NH⁷⁺ at a bond length of 1, lowest δ state: from a local energy fitted at a few configurations to a proof

An electron moves around two fixed nuclei on the z axis: A, of charge 7, at z = −0.5, and B, of charge 1, at z = 0.5. Its distances are a from A and b from B. E is the lowest level with angular momentum 2 about the z axis. In atomic units, without the constant Coulomb energy between A and B,
  H = −∇²/2 + V, with V = −7/a − 1/b.
A large variational calculation gives E ≈ −3.36159 (computed), and the continuum for this symmetry starts at 0. The task is to prove a lower bound without a basis set.

The configurations are |a − b| ≤ 1 ≤ a + b. Let c = (a² + b² − 1)/(2ab), the cosine of the angle between the directions to A and B. The lowest state is unique and has no nodes beyond those that its symmetry forces, so it is χ times a function of a and b, where χ = (x + iy)². As ∇²χ = 0, ∇²(χf) = χΔf, where Δf = ∇²f + 2∇χ·∇f/χ. Then
  |∇a|² = 1, |∇b|² = 1, ∇a·∇b = c, Δa = 6/a, Δb = 6/b.

The local energy of φ = χ exp(−S) is
  W = Hφ/φ = V + ΔS/2 − |∇S|²/2.
For any state ψ of this form, integration by parts gives ⟨ψ|H − W|ψ⟩ = ∫|∇ψ − ψ∇φ/φ|²/2 ≥ 0, so E ≥ inf W (Barta's inequality). Here S must be finite inside the region. It may have cusps, but no kink across a surface, which would add a delta function to W. It is easy to choose the coefficients that maximize the lowest W on a sample of configurations, but that proves nothing, since the optimum tends to push W down wherever it is not sampled. So minimize W numerically to find a counterexample, a simple configuration where W is lower, add it to the sample, and optimize again. The coefficients are rounded one at a time, optimizing the rest again. Rounding can lower W a little. The final bound is a round number just below inf W, and its gap to E comes from the printed numbers. Where W can diverge, the constraint is that its leading coefficient is not negative. Limits are for ε → 0⁺.

Take S = αa + βb + γ ln(3 + a − b) + δ(a − b)³, for which
  W = (3α − 7)/a + 9δ(a − b)²/a + (3β − 1)/b − 9δ(a − b)²/b + 6δ(a − b) − 6δc(a − b) + 3γ/(a(3 + a − b)) − 3γ/(b(3 + a − b)) − γ/(3 + a − b)² + γc/(3 + a − b)² − (α + 3δ(a − b)² + γ/(3 + a − b))²/2 − (β − 3δ(a − b)² − γ/(3 + a − b))²/2 − c(α + 3δ(a − b)² + γ/(3 + a − b))(β − 3δ(a − b)² − γ/(3 + a − b)).
The last two terms of S were picked by scanning about 40 simple ones, with constants sized from the variational wave function. That scan already optimized S over all configurations, and proved E ≥ −3.3765 with
  S = 2.023a + 0.525b + 0.82 ln(3 + a − b) − 0.02(a − b)³.
Here the coefficients are found again from a sample, and the known optimum's gap to E sets how finely to round, and when to stop.

Begin with a sample of typical configurations, drawn at random from the variational wave function and moved to the nearest points of a coarse grid:
  a = 2.25, b = 2.75 (on the side of A): W = −α²/2 − 31αβ/33 − 4αγ/165 − αδ/22 − β²/2 + 4βγ/165 + βδ/22 − 8γ²/825 − 2γδ/55 − 3δ²/88 + 4α/3 + 12β/11 + 24γ/275 − 344/99
  a = 1.25, b = 1.75 (on the side of A): W ≈ −6.17143 + 2.4α + 1.71429β + 0.246857γ − (0.707107α + 0.585888β + 0.0484873γ + 0.0909137δ)² − (0.395897β − 0.158359γ − 0.296923δ)²
  a = 1, b = 1 (in the midplane): W = −α²/2 − αβ/2 − αγ/6 − β²/2 + βγ/6 − γ²/18 + 3α + 3β − γ/18 − 8
  a = 0.75, b = 1.25 (on the side of A): W = −0.5α² − 0.6αβ − 0.16αγ − 0.3αδ − 0.5β² + 0.16βγ + 0.3βδ − 0.064γ² − 0.24γδ − 0.225δ² + 4α + 2.4β + 0.576γ − 152/15
  a = 1.5, b = 1.5 (in the midplane): W = −α²/2 − 7αβ/9 − 2αγ/27 − β²/2 + 2βγ/27 − 2γ²/81 + 2α + 2β − 2γ/81 − 16/3

Round 1. The best coefficients for the sample are about δ = 0.57, γ = −38, β = −13.592 and α = 15.925, and the lowest W in it is then −3.1208. That is above the computed E, so W must be lower somewhere else.
A counterexample is a = 1 + ε, b = ε (at B), where
  εW → 3β − 3γ/4 − 9δ − 1.
With these coefficients that is −18, so W → −∞. Add it to the sample.

Round 2. The best coefficients for the sample are about δ = −0.77, γ = −19.1, β = −6.743 and α = 9.109, and the lowest W in it is then −3.1580. That is above the computed E, so W must be lower somewhere else.
A counterexample is a = ε, b = 1 + ε (at A), where
  εW → 3α + 3γ/2 + 9δ − 7.
With these coefficients that is −15, so W → −∞. Add it to the sample.

Round 3. The best coefficients for the sample are about δ = −0.0173, γ = 0.54, β = 0.417 and α = 2.116, and the lowest W in it is then −3.3678.
A counterexample is a = 1.1, b = 0.1 (on the axis, on the side of B), where
  W = −α²/2 − αβ − β²/2 + 30α/11 + 30β − 75γ/11 − 900δ/11 − 180/11.
With these coefficients that is −3.557. Add it to the sample.

Round 4. The best coefficients for the sample are about δ = −0.019, γ = 0.58, β = 0.432 and α = 2.101, and the lowest W in it is then −3.3682.
A counterexample is a = 0.1, b = 1.1 (on the axis, on the side of A), where
  W = −α²/2 − αβ − β²/2 + 30α + 30β/11 + 150γ/11 + 900δ/11 − 780/11.
With these coefficients that is −3.554. Add it to the sample.

Round 5. The best coefficients for the sample are about δ = −0.018, γ = 0.6, β = 0.439 and α = 2.095, and the lowest W in it is then −3.3688.
A counterexample is a = 0.3, b = 1.3 (on the axis, on the side of A), where
  W = −α²/2 − αβ − β²/2 + 10α + 30β/13 + 50γ/13 + 300δ/13 − 940/39.
With these coefficients that is −3.4578. Add it to the sample.

Round 6. The best coefficients for the sample are about δ = −0.016, γ = 0.64, β = 0.453 and α = 2.081, and the lowest W in it is then −3.3697.
A counterexample is a = 1.3, b = 0.3 (on the axis, on the side of B), where
  W = −α²/2 − αβ − β²/2 + 30α/13 + 10β − 25γ/13 − 300δ/13 − 340/39.
With these coefficients that is −3.4578. Add it to the sample.

Round 7. The best coefficients for the sample are about δ = −0.018, γ = 0.69, β = 0.4714 and α = 2.063, and the lowest W in it is then −3.3702.
A counterexample is a = 1.5, b = 0.5 (on the axis, on the side of B), where
  W = −α²/2 − αβ − β²/2 + 2α + 6β − γ − 12δ − 20/3.
With these coefficients that is −3.3979. Add it to the sample.

Round 8. The best coefficients for the sample are about δ = −0.0194, γ = 0.71, β = 0.4791 and α = 2.0556, and the lowest W in it is then −3.3704.
A counterexample is a = 0.5, b = 1.5 (on the axis, on the side of A), where
  W = −α²/2 − αβ − β²/2 + 6α + 2β + 2γ + 12δ − 44/3.
With these coefficients that is −3.4000. Add it to the sample.

Round 9. The best coefficients for the sample are about δ = −0.0184, γ = 0.74, β = 0.49 and α = 2.045, and the lowest W in it is then −3.3710.
A counterexample is a = 1.6, b = 1 (on the side of B), where
  W ≈ −5.375 + 1.875α + 3β − 0.32793γ − 0.495δ − (0.70711α + 0.56569β + 0.039284γ + 0.15274δ)² − (0.42426β − 0.11785γ − 0.45821δ)².
With these coefficients that is −3.3815. Add it to the sample.

Round 10. The best coefficients for the sample are about δ = −0.021, γ = 0.8, β = 0.513 and α = 2.023, and the lowest W in it is then −3.3717.
A counterexample is a = 0.7, b = 1.6 (on the side of A), where
  W ≈ −10.625 + 4.28571α + 1.875β + 1.12873γ + 5.4δ − (0.707107α + 0.647129β + 0.0285609γ + 0.145746δ)² − (0.284998β − 0.135714γ − 0.692546δ)².
With these coefficients that is −3.3827. Add it to the sample.

Round 11. The best coefficients for the sample are about δ = −0.02, γ = 0.82, β = 0.519 and α = 2.017, and the lowest W in it is then −3.3722.
A counterexample is a = 1.3, b = 1.2 (on the side of B), where
  W ≈ −6.2179 + 2.3077α + 2.5β − 0.095053γ + 0.18462δ − (0.70711α + 0.48274β + 0.072378γ + 0.0067311δ)² − (0.51669β − 0.16667γ − 0.015501δ)².
With these coefficients that is −3.3785. Add it to the sample.

Round 12. The best coefficients for the sample are about δ = −0.016, γ = 0.77, β = 0.506 and α = 2.031, and the lowest W in it is then −3.3741.
A counterexample is a = 0.8, b = 1.5 (on the side of A), where
  W ≈ −9.41667 + 3.75α + 2β + 0.720699γ + 1.68δ − (0.707107α + 0.556847β + 0.0653305γ + 0.220882δ)² − (0.4358β − 0.189478γ − 0.640626δ)².
With these coefficients that is −3.3816. Add it to the sample.

Round 13. The best coefficients for the sample are about δ = −0.019, γ = 0.77, β = 0.508 and α = 2.04, and the lowest W in it is then −3.3749.
A counterexample is a = 1, b = 1.8 (on the side of A), where
  W = −0.5α² − 0.9αβ − αγ/22 − 0.192αδ − 0.5β² + βγ/22 + 0.192βδ − 5γ²/242 − 48γδ/275 − 0.36864δ² + 3α + 5β/3 + 425γ/726 + 2.08δ − 68/9.
With these coefficients that is −3.3780. Add it to the sample.

Round 14. The best coefficients for the sample are about δ = −0.017, γ = 0.78, β = 0.51 and α = 2.0331, and the lowest W in it is then −3.3749.
A counterexample is a = 1, b = 1.6 (on the side of A), where
  W ≈ −7.625 + 3α + 1.875β + 0.434γ + 0.495δ − (0.7071α + 0.5657β + 0.05893γ + 0.1527δ)² − (0.4243β − 0.1768γ − 0.4582δ)².
With these coefficients that is −3.3778. Add it to the sample.

Round 15. The best coefficients for the sample are about δ = −0.017, γ = 0.8, β = 0.517 and α = 2.03, and the lowest W in it is then −3.3757.
No configuration is much lower now. With S = 2.03a + 0.517b + 0.8 ln(3 + a − b) − 0.017(a − b)³, the inequality W ≥ −3.377, with its denominators cleared, was verified rigorously for all configurations by Bernstein subdivision. That proves E ≥ −3.377, which leaves a gap of 0.015 to the computed E. This bound is worse than the −3.3765 that the scan had already proved. Without rounding, the lowest W in the sample could reach −3.3753 (computed). So no coefficients can give more than about that, and the rest of the gap needs more terms.